Bound states of a tree with two attractive vertices and one lead

The wires are AB, HJ of length 1; AD, EF, HK of length 2; AC, BE, FG, FH, HI of length 3. A half-infinite lead starts at I. A continuous ψ has the energy ∫ψ′² + Σαψ(vertex)², with α = −1 at J; α = −1/2 at A; α = 0 at D, F, G and H; α = 1 at C and E; α = 2 at K; α = 3 at B and I. Count the levels λ = −κ² below the continuum, and bound them.

Bounds on λ and κ are rounded outwards (lower ones down, upper ones up), and for the supersolution κ coth κℓ is rounded down and κ/sinh κℓ up. Percentages and factors come from the printed bounds, and are rounded up.

For given vertex values, named after the vertices, the least energy is approached with ψ linear on the wires and nearly constant on the leads:

4A²/3 + 13B²/3 + 4C²/3 + D²/2 + 11E²/6 + 7F²/6 + G²/3 + 13H²/6 + 10I²/3 + 5K²/2 − 2AB − 2AC/3 − AD − 2BE/3 − EF − 2FG/3 − 2FH/3 − 2HI/3 − 2HJ − HK
= (4/3)(C − A/4)² + (1/2)(D − A)² + (3/4)(A − 4B/3)² + 3(B − E/9)² + (97/54)(E − 27F/97)² + (1/3)(G − F)² + (202/291)(F − 97H/202)² + (10/3)(I − H/10)² + (5/2)(K − H/5)² + (946/505)(H − 505J/946)² − (505/946)J².

With one negative square, there is exactly one negative level.

Cutting every wire at its midpoint lowers all levels, and forcing ψ = 0 at a vertex's neighbours raises the lowest. Either way, each attractive vertex is left at the centre of a star, whose κ solves one equation.

vertex | cut star | pinned star
A | κ[tanh(κ/2) + tanh(κ) + tanh(3κ/2)] = 1/2, κ ≤ 0.426 | unbound: Σ1/ℓ = 11/6 ≥ 1/2
J | κ[tanh(κ/2)] = 1, κ ≤ 1.544 | unbound: Σ1/ℓ = 1 ≥ 1

So λ₁ ≥ −2.39. No pinned star binds, though the network does.

For given vertex values, the least energy plus κ²∫ψ² is a quadratic form. Its matrix Q has the diagonal α + κ×(leads) + Σκ coth κℓ and the off-diagonals −κ/sinh κℓ. At κ = 0.83, (κ coth κℓ, κ/sinh κℓ) is (1.219, 0.894) for ℓ = 1; (0.892, 0.328) for ℓ = 2; (0.841, 0.139) for ℓ = 3. Rounded down and applied to (1, 1, 1, 1, 1, 1, 1, 13, 1, 54, 2), Q gives

A: 2.452×1 − 0.894×1 − 0.139×1 − 0.328×1 = 1.091
B: 5.060×1 − 0.894×1 − 0.139×1 = 4.027
C: 1.841×1 − 0.139×1 = 1.702
D: 0.892×1 − 0.328×1 = 0.564
E: 2.733×1 − 0.139×1 − 0.328×1 = 2.266
F: 2.574×1 − 0.328×1 − 0.139×(1 + 13) = 0.3
G: 0.841×1 − 0.139×1 = 0.702
H: 3.793×13 − 0.139×(1 + 1) − 0.894×54 − 0.328×2 = 0.099
I: 4.671×1 − 0.139×13 = 2.864
J: 0.219×54 − 0.894×13 = 0.204
K: 2.892×2 − 0.328×13 = 1.52

Such a positive vector with no negative row (a supersolution) makes Q positive semidefinite, so λ₁ ≥ −0.6889. In general Q has one negative pivot for each level below −κ². Take the pivots from A to K.

At κ = 0.822 they are 2.44, 4.72, 1.83, 0.838, 2.72, 2.51, 0.826, 3.76, 4.65, 0.0022, 0.0095, and at 0.821 the negative one is K's −1.7, so −0.6757 ≤ λ₁ ≤ −0.6740.

Against that upper bound, κ² of the deepest cut star overstates the binding energy by at most a factor of 3.6, and the supersolution, with κ set just above the numerical ground state's, overstates it by at most 2.3%.

With R the inverse of the zero-energy form's matrix, changing one α by −1/Rᵥᵥ makes that form singular, and a level passes through zero.

vertex | α | Rᵥᵥ | the count becomes
A | −1/2 | 196/101 | 2 for α < −199/196 ≈ −1.02
B | 3 | 69/202 | 2 for α < 5/69 ≈ 0.0725
C | 1 | 88/101 | 2 for α < −13/88 ≈ −0.148
D | 0 | 398/101 | 2 for α < −101/398 ≈ −0.254
E | 1 | 135/202 | 2 for α < −67/135 ≈ −0.496
F | 0 | 291/202 | 2 for α < −202/291 ≈ −0.694
G | 0 | 897/202 | 2 for α < −202/897 ≈ −0.225
H | 0 | 0 | 1 for every α
I | 3 | 3/10 | 2 for α < −1/3
J | −1 | −946/505 | 0 for α ≥ −441/946 ≈ −0.466
K | 2 | 2/5 | 2 for α < −1/2